Four strictly correlated electrons in a row of three model atoms

On a continuous line, the density ρ is a sum of normalized peaks, with weights 0.9 for exp(−2|x|), 1.1 for exp(−2|x − 6|) and 2 for exp(−|x − 9|). Pairs at distance d repel with w = exp(−d/2). V is the least mean repulsion of any plan, a joint distribution of the four positions with density ρ.

Bounds on the repulsion are rounded outwards (lower ones down, upper ones up), but the terms of a sum to the nearest. Gaps come from the printed numbers.

Let N(x) be the mean number to the left of x. For falling, convex w, Seidl's plan is optimal (Colombo, De Pascale and Di Marino): draw t uniformly from (0, 1), and put the electrons where N(x) = t, t + 1, t + 2 and t + 3. It keeps the count in every interval as steady as whole numbers allow. Here the electrons' territories meet at x = 5.04, 6.80 and 9.00.

To bound its energy, cut t into K equal slices. Since w is convex, a pair's mean repulsion in a slice is at least w at its mean distance (Jensen), and at most the chord of w there, drawn across all distances that the positions' ranges allow (w at the least, if they are unbounded). For K = 5, with the chords from unrounded positions:
t | ranges of the positions | mean positions | repulsion ≥ | ≤
0 to 0.2 | −∞ to −0.41, 5.04 to 5.64, 6.80 to 7.52, 9.00 to 9.22 | −0.906, 5.394, 7.148, 9.109 | 0.0429 + 0.0178 + 0.0067 + 0.4160 + 0.1561 + 0.3751 ≥ 1.014 | 1.085
0.2 to 0.4 | −0.41 to −0.06, 5.64 to 5.90, 7.52 to 8.10, 9.22 to 9.51 | −0.21, 5.78, 7.83, 9.36 | 0.0500 + 0.0180 + 0.0084 + 0.3588 + 0.1670 + 0.4653 ≥ 1.067 | 1.090
0.4 to 0.6 | −0.06 to 0.20, 5.90 to 6.10, 8.10 to 8.50, 9.51 to 9.92 | 0.06351, 6.00013, 8.31157, 9.70058 | 0.0514 + 0.0162 + 0.0081 + 0.3148 + 0.1572 + 0.4993 ≥ 1.047 | 1.063
0.6 to 0.8 | 0.20 to 0.75, 6.10 to 6.35, 8.50 to 8.78, 9.92 to 10.61 | 0.43, 6.21, 8.64, 10.22 | 0.0556 + 0.0165 + 0.0075 + 0.2967 + 0.1347 + 0.4538 ≥ 0.964 | 0.987
0.8 to 1 | 0.75 to 5.04, 6.35 to 6.80, 8.78 to 9.00, 10.61 to ∞ | 2.85, 6.55, 8.89, 11.61 | 0.1572 + 0.0488 + 0.0125 + 0.3104 + 0.0797 + 0.2567 ≥ 0.865 | 1.339

Averaging over the slices, with the last upper bound standing for V in gap/V:
K | V ≥ | V ≤ | gap/V | time
1 | 0.96 | 3.42 | 243% | 0.02 s
2 | 0.97 | 1.45 | 47% | 0.02 s
5 | 0.9914 | 1.1128 | 12% | 0.03 s
20 | 1.0111 | 1.0236 | 1.2% | 0.1 s
100 | 1.01276 | 1.01379 | 0.10% | 0.5 s
500 | 1.012926 | 1.013011 | 0.0084% | 3 s

The dual certificate is the Kantorovich potential u, whose slope at x is the leftward force from the other electrons when one is at x. With u(−∞) = 0, uncertified and from unrounded positions:
x | ρ | N(x) | the others | u′ | u
−1 | 0.12 | 0.061 | 5.3, 7.0, 9.1 | 0.03 | 0.07
0 | 0.90 | 0.450 | 6.0, 8.2, 9.6 | 0.04 | 0.11
1 | 0.12 | 0.839 | 6.4, 8.8, 10.8 | 0.05 | 0.15
2 | 0.018 | 0.893 | 6.5, 8.9, 11.2 | 0.07 | 0.21
3 | 0.0074 | 0.903 | 6.5, 8.9, 11.3 | 0.12 | 0.30
4 | 0.027 | 0.917 | 6.6, 8.9, 11.5 | 0.19 | 0.46
5 | 0.17 | 0.993 | 6.8, 9.0, 13.9 | 0.28 | 0.70
6 | 1.1 | 1.500 | 0.1, 8.3, 9.7 | 0.21 | 0.95
7 | 0.28 | 2.061 | −1.0, 5.3, 9.1 | −0.04 | 1.04
8 | 0.39 | 2.358 | −0.1, 5.9, 9.4 | 0.06 | 1.05
9 | 1.0 | 2.999 | 5.0, 6.8, 15.6 | −0.22 | 1.10
10 | 0.37 | 3.632 | 0.3, 6.1, 8.5 | −0.32 | 0.79
11 | 0.14 | 3.865 | 1.3, 6.5, 8.9 | −0.23 | 0.51
12 | 0.050 | 3.950 | 4.7, 6.7, 9.0 | −0.16 | 0.32
13 | 0.018 | 3.982 | 4.9, 6.7, 9.0 | −0.10 | 0.20

Moving the peaks, with their shapes fixed (K = 200):
centres | V ≥ | V ≤
0, 3, 4.5 | 1.78237 | 1.78299
0, 4.5, 6.75 | 1.30425 | 1.30467
0, 9, 13.5 | 0.69685 | 0.69722
0, 12, 18 | 0.55053 | 0.55092